Chiral 6-state clock chain, with J₁, J₂ and D₁

An infinite chain has angles φ that are multiples of 60°. The energy is the sum over i of w = J₁·2cos(φᵢ − φᵢ₋₁) + J₂·2cos(φᵢ − φᵢ₋₂) + D₁·2cos(φᵢ − φᵢ₋₁ − 60°). Bound the least energy per site, E₀, over all sequences, for (J₁, J₂, D₁) = (−1, −1, 2), (−2, 1, 1) and (−2, 1, −2).

Only the turns φᵢ − φᵢ₋₁ matter. Write each as a digit, in units of 60°. A sequence is a walk v → v′ on 6 states, the last symbol, and w(x) is the cost of appending x. For any function u, u(v′) − u(v) telescopes, so E₀ ≥ min [w + u(v′) − u(v)] over all steps. Any cycle's mean cost is an upper bound, and the best u reaches the minimum mean cycle.

For (−1, −1, 2), no step is cheaper than appending 5 to 1, so E₀ ≥ −1 − 2 − 2 = −5. Howard's policy iteration chooses one step p from each state, at first the cheapest. It keeps the best cycle, reroutes the states that miss it, and solves u(v) = w − (cycle mean) + u(v′) along p. The next round takes the steps of least w + u(v′). The table gives each round's p, after rerouting, and its u.

v | w(0) | w(1) | w(2) | w(3) | w(4) | w(5) | p₁ | u₁ | p₂ | u₂ | p₃ | u₃ | p₄ | u₄
0 | −2 | 2 | 4 | 2 | −2 | −4 | 4 | 0 | 5 | 0 | 5 | 0 | 5 | 0
1 | −1 | 4 | 5 | 1 | −4 | −5 | 4 | −2 | 5 | −1 | 5 | −1 | 5 | −1
2 | 1 | 5 | 4 | −1 | −5 | −4 | 4 | −3 | 5 | 0 | 5 | 0 | 5 | 0
3 | 2 | 4 | 2 | −2 | −4 | −2 | 4 | −2 | 5 | 2 | 5 | 2 | 4 | 3/2
4 | 1 | 2 | 1 | −1 | −2 | −1 | 4 | 0 | 3 | 7/2 | 5 | 3 | 5 | 3
5 | −1 | 1 | 2 | 1 | −1 | −2 | 0 | 1 | 0 | 3/2 | 0 | 3/2 | 0 | 3/2

Gaps are relative to the full range of the energy per site, from the minimum to the maximum mean cycle, 15/2.
Round 1: repeating (4) gives E₀ ≤ −2. A worst step, 0 → 5, gives E₀ ≥ −4 + 1 = −3, a gap of 13%.
Round 2: repeating (50) gives E₀ ≤ −5/2. The worst step, 4 → 5, gives E₀ ≥ −1 + 3/2 − 7/2 = −3, a gap of 6.7%.
Round 3: repeating (50) gives E₀ ≤ −5/2. The worst step, 3 → 4, gives E₀ ≥ −4 + 3 − 2 = −3, a gap of 6.7%.
Round 4: repeating (50) gives E₀ ≤ −5/2. Take u = u₄. Then no excess Δ = w + u(v′) − u(v) + 5/2 is negative:

v | u | Δ(0) | Δ(1) | Δ(2) | Δ(3) | Δ(4) | Δ(5)
0 | 0 | 1/2 | 7/2 | 13/2 | 6 | 7/2 | 0
1 | −1 | 5/2 | 13/2 | 17/2 | 6 | 5/2 | 0
2 | 0 | 7/2 | 13/2 | 13/2 | 3 | 1/2 | 0
3 | 3/2 | 3 | 4 | 3 | 1/2 | 0 | 1/2
4 | 3 | 1/2 | 1/2 | 1/2 | 0 | 1/2 | 0
5 | 3/2 | 0 | 1 | 3 | 7/2 | 3 | 1/2

Δ vanishes along 5 → 0 → 5, which repeats (05), so E₀ = (3J₁ + 2J₂)/2 = −5/2. The only other such cycle, (34), shares no state with it, so there is no residual entropy. Now vary D₁ alone. As E₀ is concave, certificates at the crossings and limits (not shown) prove the whole table.

a ground state | E₀ | range
(1) | 2D₁ | D₁ ≤ −5
(01) | (3D₁ − 5)/2 | −5 ≤ D₁ ≤ −3
(0) | D₁ − 4 | −3 ≤ D₁ ≤ 3/2
(05) | −5/2 | 3/2 ≤ D₁ ≤ 2
(34) | (1 − 3D₁)/2 | 2 ≤ D₁ ≤ 3
(4) | 2 − 2D₁ | D₁ ≥ 3

For (−2, 1, 1), no step is cheaper than appending 0 to 3, so E₀ ≥ −4 − 2 + 1 = −5.

v | w(0) | w(1) | w(2) | w(3) | w(4) | w(5) | p₁ | u₁ | p₂ | u₂
0 | −1 | 1 | 2 | 1 | −1 | −2 | 5 | 2 | 5 | 2
1 | −2 | −1 | 1 | 2 | 1 | −1 | 0 | 4 | 5 | 3
2 | −4 | −2 | 2 | 4 | 2 | −2 | 0 | 2 | 0 | 2
3 | −5 | −1 | 4 | 5 | 1 | −4 | 0 | 1 | 5 | 0
4 | −4 | 1 | 5 | 4 | −1 | −5 | 5 | −1 | 5 | −1
5 | −2 | 2 | 4 | 2 | −2 | −4 | 5 | 0 | 5 | 0

Gaps are relative to the full range, 9.
Round 1: repeating (5) gives E₀ ≤ −4. A worst step, 1 → 5, gives E₀ ≥ −1 − 4 = −5, a gap of 11%.
Round 2: repeating (5) gives E₀ ≤ −4. Take u = u₂. Then no excess Δ = w + u(v′) − u(v) + 4 is negative:

v | u | Δ(0) | Δ(1) | Δ(2) | Δ(3) | Δ(4) | Δ(5)
0 | 2 | 3 | 6 | 6 | 3 | 0 | 0
1 | 3 | 1 | 3 | 4 | 3 | 1 | 0
2 | 2 | 0 | 3 | 6 | 6 | 3 | 0
3 | 0 | 1 | 6 | 10 | 9 | 4 | 0
4 | −1 | 3 | 9 | 12 | 9 | 3 | 0
5 | 0 | 4 | 9 | 10 | 6 | 1 | 0

Δ vanishes along 5 → 5, which repeats (5), so E₀ = J₁ − J₂ − D₁ = −4. No other cycle ties. A cheapest fault, …(5) 45 (5)…, pays 1 on 5 → 4. Now vary D₁ alone.

a ground state | E₀ | range
(1) | 2D₁ − 3 | D₁ ≤ 0
(5) | −3 − D₁ | 0 ≤ D₁ ≤ 2
(45) | (−4 − 3D₁)/2 | 2 ≤ D₁ ≤ 6
(4) | 1 − 2D₁ | D₁ ≥ 6

For (−2, 1, −2), no step is cheaper than appending 1 to 2, so E₀ ≥ −2 − 2 − 4 = −8.

v | w(0) | w(1) | w(2) | w(3) | w(4) | w(5) | p₁ | u₁ | p₂ | u₂
0 | −4 | −5 | −1 | 4 | 5 | 1 | 1 | 2 | 1 | 2
1 | −5 | −7 | −2 | 5 | 7 | 2 | 1 | 0 | 1 | 0
2 | −7 | −8 | −1 | 7 | 8 | 1 | 1 | −1 | 1 | −1
3 | −8 | −7 | 1 | 8 | 7 | −1 | 0 | 1 | 1 | 0
4 | −7 | −5 | 2 | 7 | 5 | −2 | 0 | 2 | 0 | 2
5 | −5 | −4 | 1 | 5 | 4 | −1 | 0 | 4 | 1 | 3

Gaps are relative to the full range, 15.
Round 1: repeating (1) gives E₀ ≤ −7. A worst step, 3 → 1, gives E₀ ≥ −7 − 1 = −8, a gap of 6.7%.
Round 2: repeating (1) gives E₀ ≤ −7. Take u = u₂. Then no excess Δ = w + u(v′) − u(v) + 7 is negative:

v | u | Δ(0) | Δ(1) | Δ(2) | Δ(3) | Δ(4) | Δ(5)
0 | 2 | 3 | 0 | 3 | 9 | 12 | 9
1 | 0 | 4 | 0 | 4 | 12 | 16 | 12
2 | −1 | 3 | 0 | 6 | 15 | 18 | 12
3 | 0 | 1 | 0 | 7 | 15 | 16 | 9
4 | 2 | 0 | 0 | 6 | 12 | 12 | 6
5 | 3 | 1 | 0 | 4 | 9 | 10 | 6

Δ vanishes along 1 → 1, which repeats (1), so E₀ = J₁ − J₂ + 2D₁ = −7. No other cycle ties. A cheapest fault, …(1) 01 (1)…, pays 4 on 1 → 0. Now vary D₁ alone.

a ground state | E₀ | range
(1) | 2D₁ − 3 | D₁ ≤ 0
(5) | −3 − D₁ | 0 ≤ D₁ ≤ 2
(45) | (−4 − 3D₁)/2 | 2 ≤ D₁ ≤ 6
(4) | 1 − 2D₁ | D₁ ≥ 6